Ground-state bootstrap of an anharmonic well in a magnetic field

A spinless particle of unit mass and charge moves in ℝ², with ħ = 1, in a uniform field B = 3 across the plane. H = ½(p − A)² + V, with A = ½B(−y, x) and
  V = −x² + x⁴ + y⁴ + 0.5x³ − xy².
Bound the ground energy E₀ on both sides.

Bounds, including those on V and trial energies, are rounded outwards (lower ones down, upper ones up). Widths, growth factors and percentages come from the printed numbers, and keep two significant digits.

Expanded,
  H = 0.5p_x² + 0.5p_y² − 1.5xp_y + 1.5yp_x + x⁴ + y⁴ + 0.5x³ − xy² + 0.125x² + 1.125y².
Means are averaged over the symmetry y → −y with complex conjugation. The equations of motion are
  i[H, x] = p_x + 1.5y
  i[H, y] = p_y − 1.5x
  i[H, p_x] = 1.5p_y − 4x³ − 1.5x² + y² − 0.25x
  i[H, p_y] = −1.5p_x − 4y³ + 2xy − 2.25y
and stationarity gives
  O = y: ⟨p_y⟩ − 1.5⟨x⟩ = 0
  O = p_x: 1.5⟨p_y⟩ − 4⟨x³⟩ − 1.5⟨x²⟩ + ⟨y²⟩ − 0.25⟨x⟩ = 0
  O = xy: ⟨xp_y⟩ + ⟨yp_x⟩ − 1.5⟨x²⟩ + 1.5⟨y²⟩ = 0
  O = xp_x: ⟨p_x²⟩ + 1.5⟨xp_y⟩ + 1.5⟨yp_x⟩ − 4⟨x⁴⟩ − 1.5⟨x³⟩ + ⟨xy²⟩ − 0.25⟨x²⟩ = 0
  O = yp_y: ⟨p_y²⟩ − 1.5⟨xp_y⟩ − 1.5⟨yp_x⟩ − 4⟨y⁴⟩ + 2⟨xy²⟩ − 2.25⟨y²⟩ = 0
No operator lowers the ground energy, so ⟨O†[H, O]⟩ ≥ 0:
  O = x − iy: −⟨xp_y⟩ + ⟨yp_x⟩ + 1.5⟨x²⟩ + 1.5⟨y²⟩ + 1 ≥ 0
  O = p_x + ip_y: −1.5⟨p_x²⟩ − 1.5⟨p_y²⟩ + 4⟨x³p_y⟩ − 4⟨y³p_x⟩ + 1.5⟨x²p_y⟩ + 2⟨xyp_x⟩ − ⟨y²p_y⟩ + 0.25⟨xp_y⟩ − 2.25⟨yp_x⟩ + 6⟨x²⟩ + 6⟨y²⟩ + 0.5⟨x⟩ + 1.25 ≥ 0
  O = p_x − ip_y: 1.5⟨p_x²⟩ + 1.5⟨p_y²⟩ − 4⟨x³p_y⟩ + 4⟨y³p_x⟩ − 1.5⟨x²p_y⟩ − 2⟨xyp_x⟩ + ⟨y²p_y⟩ − 0.25⟨xp_y⟩ + 2.25⟨yp_x⟩ + 6⟨x²⟩ + 6⟨y²⟩ + 0.5⟨x⟩ + 1.25 ≥ 0
  O = p_x − ix: −⟨p_x²⟩ + 1.5⟨xp_y⟩ − 1.5⟨yp_x⟩ − 4⟨x⁴⟩ − 1.5⟨x³⟩ + ⟨xy²⟩ + 5.75⟨x²⟩ + 1.5⟨x⟩ + 0.625 ≥ 0
  O = p_y − iy: −⟨p_y²⟩ + 1.5⟨xp_y⟩ − 1.5⟨yp_x⟩ − 4⟨y⁴⟩ + 2⟨xy²⟩ + 3.75⟨y²⟩ − ⟨x⟩ + 1.625 ≥ 0
Products of x and p are Weyl-ordered.

The lowest Landau level and V ≥ −0.52, which a sum of squares proves, give E₀ ≥ 0.98. With mixed moments, H equals 1.2 + v†Gv, where the positive pivots of G's Gaussian elimination show that it is a sum of squares:
  v = (p_y, ip_x, y², x², iy, x, 1), G = [0.5, −0.428, 0, 0, −0.925, −0.75, 0; −0.428, 0.5, −0.358, −0.012, 0.75, 0.822, 0.117; 0, −0.358, 1, 0, 0.11, −0.5, −0.304; 0, −0.012, 0, 1, 0.004, 0.25, −0.659; −0.925, 0.75, 0.11, 0.004, 1.733, 1.33, −0.036; −0.75, 0.822, −0.5, 0.25, 1.33, 1.443, −0.012; 0, 0.117, −0.304, −0.659, −0.036, −0.012, 0.547], pivots ≈ 0.50, 0.13, 0.041, 0.97, 0.0086, 0.0022, 0.020
So E₀ ≥ 1.2.

By themselves, squares O†O with O above weight 2 add nothing, since their leading terms can't cancel. They count in the rows that impose both ⟨O†O⟩ ≥ 0 and ⟨O†[H, O]⟩ ≥ 0. The weights are 1 for x and y and 2 for each momentum. The table has the least and greatest ⟨H⟩ that the constraints allow, for all O up to a weight, from exactly checked semidefinite duals. The width between them is relative to E₀ − min V ≈ 2.14.

constraints | free moments | lower | upper | width | seconds
squares only | 16 | 1.25 | none | — | 0.01
both, weight 2 | 13 | 1.25 | 2.09 | 0.39 | 0.04
both, weight 3 | 27 | 1.6097 | 1.717 | 0.050 | 0.08
both, weight 4 | 43 | 1.616926 | 1.6205 | 0.0017 | 0.3
both, weight 5 | 70 | 1.61700075 | 1.617012 | 5.3×10⁻⁶ | 2
both, weight 6 | 99 | 1.61700123 | 1.61700128 | 2.3×10⁻⁸ | 10

A trial state with 46 oscillator states a mode gives E₀ ≤ 1.61700125. With constraints left out at weight 4, each bound's distance from the opposite end of the best interval, [1.61700123, 1.61700125], grows by the factor in brackets:

restriction | lower | upper
momenta appear in no product | 1.570 (×620) | 2.06 (×130)
no product of two momenta | 1.61616 (×11) | 1.6270 (×2.9)
no O above weight 2 mixes variables | 1.6133 (×49) | 1.647 (×8.6)
⟨O†[H, O]⟩ ≥ 0 only to weight 3, stationarity kept | 1.6097 (×97) | 1.717 (×29)
⟨O†O⟩ only to weight 3 | 1.6126 (×58) | 1.674 (×16)

With ⟨H⟩ at most the trial state's energy, the constraints bound other means, beside uncertified values.

mean of | certified at weight 4 | an optimum with squares only
L = xp_y − yp_x | [0.0963, 0.0980] | 0.39
x² + y² | [0.56293, 0.56393] | 0.85
x | [−0.1654, −0.1627] | −0.14
x² − y² | [0.1453, 0.1468] | 0.40
(x² + y²)² | [0.6017, 0.6034] | 0.76

The trial states (x + iy)ᵐ exp(−(x² + y²)/4v) have energies
  m = 0: 0.25/v + 1.25v + 6v² ≤ 1.688 at v = 0.24
  m = 1: 0.5/v − 1.5 + 2.5v + 18v² ≤ 2.194 at v = 0.22
At B = 0, weight 4 and a trial state put the ground energy in [0.97823, 0.97835], so the diamagnetic shift is in [0.638651, 0.638772]. Keeping the zero-field state adds B²⟨x² + y²⟩/8 ≈ 0.785, which is 23% above the shift's upper bound. In other fields, at weight 4:

B | E₀ | ⟨xp_y − yp_x⟩
1.5 | [1.1547, 1.1589] | [0.0347, 0.0402]
4.5 | [2.2359, 2.2408] | [0.239, 0.265]
6 | [2.9159, 2.9229] | [0.632, 0.686]